The best order of 7 unequal ions in a linear harmonic trap

7 classical particles move on the x axis: 5 of kind A (charge q = 2, trap energy x²) and 2 of kind B (charge q = 3, trap energy 1.5x²). A pair at distance r adds qq′/r. Find the order in the ground state, and enclose its energy E₀.

Bounds, including the cost of other orders, are rounded outwards (lower ones down, upper ones up), and the closest rival's energy down and its slack up. Percentages come from the printed bounds.

Clusters first. Write each trap energy as kx²/2. The k total 16, so Lagrange's identity bounds the trap energy below by Σ_pairs kk′r²/32, and each pair can be minimized alone.
pair | number | energy | best r | minimum
AA | 10 | (1/8)r² + 4/r | 2.52 | 2.3811
AB | 10 | (3/16)r² + 6/r | 2.52 | 3.5717
BB | 1 | (9/32)r² + 9/r | 2.52 | 5.3575
So E₀ ≥ 64.88. The sum of a triple's three such pair energies has the minimum (certified as below) AAA 7.970 (×10), ABA 10.500 (×20), ABB 13.847 (×5). Each pair lies in 5 triples, and dividing the total by 5 gives E₀ ≥ 71.78. The 35 clusters of 4, divided by 10, give 77.20. The 21 clusters of 5, divided by 10, give 81.55.

In a fixed order each pair energy is convex in x′ − x, so it lies above its tangent at trial positions, a constant force qq′/r². The particles then decouple. With G the net force on one from the others, minimizing kx²/2 − Gx gives E ≥ E_trial − Σ (kx − G)²/(2k) for that whole order. Take AAABBAA at −3.07, −2.03, −1.13, −0.16, 0.95, 1.99, 3.04. For each later particle, a row gives the distance, the pair energy and the force on that particle.
A₁ | 1.04, 3.84615, 3.69822 | 1.94, 2.06186, 1.06281 | 2.91, 2.06186, 0.70854 | 4.02, 1.49254, 0.37128 | 5.06, 0.79051, 0.15623 | 6.11, 0.65466, 0.10715
A₂ | 0.9, 4.44444, 4.93827 | 1.87, 3.20856, 1.71581 | 2.98, 2.01342, 0.67565 | 4.02, 0.99502, 0.24752 | 5.07, 0.78895, 0.15561
A₃ | 0.97, 6.18557, 6.37687 | 2.08, 2.88462, 1.38683 | 3.12, 1.28205, 0.41091 | 4.17, 0.95923, 0.23003
B₄ | 1.11, 8.10811, 7.3046 | 2.15, 2.7907, 1.298 | 3.2, 1.875, 0.58594
B₅ | 1.04, 5.76923, 5.54734 | 2.09, 2.87081, 1.37359
A₆ | 1.05, 3.80952, 3.62812
particle | G | kx | slack
A₁ | −6.10423 | −6.14 | 0.00032
A₂ | −4.03464 | −4.06 | 0.00016
A₃ | −2.40356 | −2.26 | 0.0052
B₄ | −0.38732 | −0.48 | 0.0014
B₅ | 2.81743 | 2.85 | 0.00018
A₆ | 4.03188 | 3.98 | 0.00067
A₇ | 6.08044 | 6.08 | 4.8×10⁻⁸
The rows' pair energies sum to 10.90758 + 11.45039 + 11.31147 + 12.77381 + 8.64004 + 3.80952, and the trap adds 29.41655. The minimum for AAABBAA is therefore in [88.3014, 88.3094].

trial for AAABBAA | lower | upper | gap/E₀
equal spacing 1 from −3.1, matched to the equilibrium | 85.8 | 88.6 | 3.2%
equilibrium rounded to 0.1 | 86.1 | 88.5 | 2.7%
equilibrium rounded to 0.01 | 88.3014 | 88.3094 | 0.0091%
equilibrium rounded to 0.001 | 88.30863 | 88.30888 | 0.00028%
Measured from the final upper bound, the cluster bounds leave 27%, 19%, 13% and 7.7%.

The closest rival, AABABAA, taken at −3.05, −2, −0.97, 0, 0.97, 2, 3.05, has the unbalanced forces 0.019, −0.115, 0.133, 0, −0.133, 0.115, −0.019, so it can't go below its energy less its slack, 88.3650 − 0.0127 = 88.3523. Certifying all 12 orders (up to reflection) at their equilibria, in interval arithmetic, took 0.03 s.
rank | order | spacings | E, at least
1 | AAABBAA | 1.04, 0.90, 0.98, 1.11, 1.04, 1.05 | 88.30886
2 | AABABAA | 1.05, 1.04, 0.97, 0.97, 1.04, 1.05 | 88.3642
3 | AAABABA | 1.04, 0.89, 0.97, 0.97, 1.01, 1.21 | 88.514
4 | AAAABBA | 1.03, 0.89, 0.84, 0.96, 1.16, 1.21 | 88.583
5 | AABAABA | 1.04, 1.03, 0.96, 0.83, 1.00, 1.20 | 88.598
6 | ABAAABA | 1.20, 1.00, 0.82, 0.82, 1.00, 1.20 | 88.839
7 | AAABAAB | 1.03, 0.89, 0.97, 0.96, 0.87, 1.11 | 88.989
8 | AAAABAB | 1.03, 0.88, 0.83, 0.95, 1.00, 1.12 | 89.030
9 | AABAAAB | 1.04, 1.03, 0.96, 0.82, 0.86, 1.11 | 89.080
10 | AAAAABB | 1.03, 0.88, 0.83, 0.82, 0.98, 1.28 | 89.228
11 | ABAAAAB | 1.20, 1.00, 0.82, 0.82, 0.86, 1.11 | 89.32
12 | BAAAAAB | 1.11, 0.85, 0.81, 0.81, 0.85, 1.11 | 89.81
The first equilibrium's energy is at most 88.30887. So 88.30886 ≤ E₀ ≤ 88.30887, and the ground state is AAABBAA. Any inequivalent order costs at least 0.055 more, about 0.062% of E₀.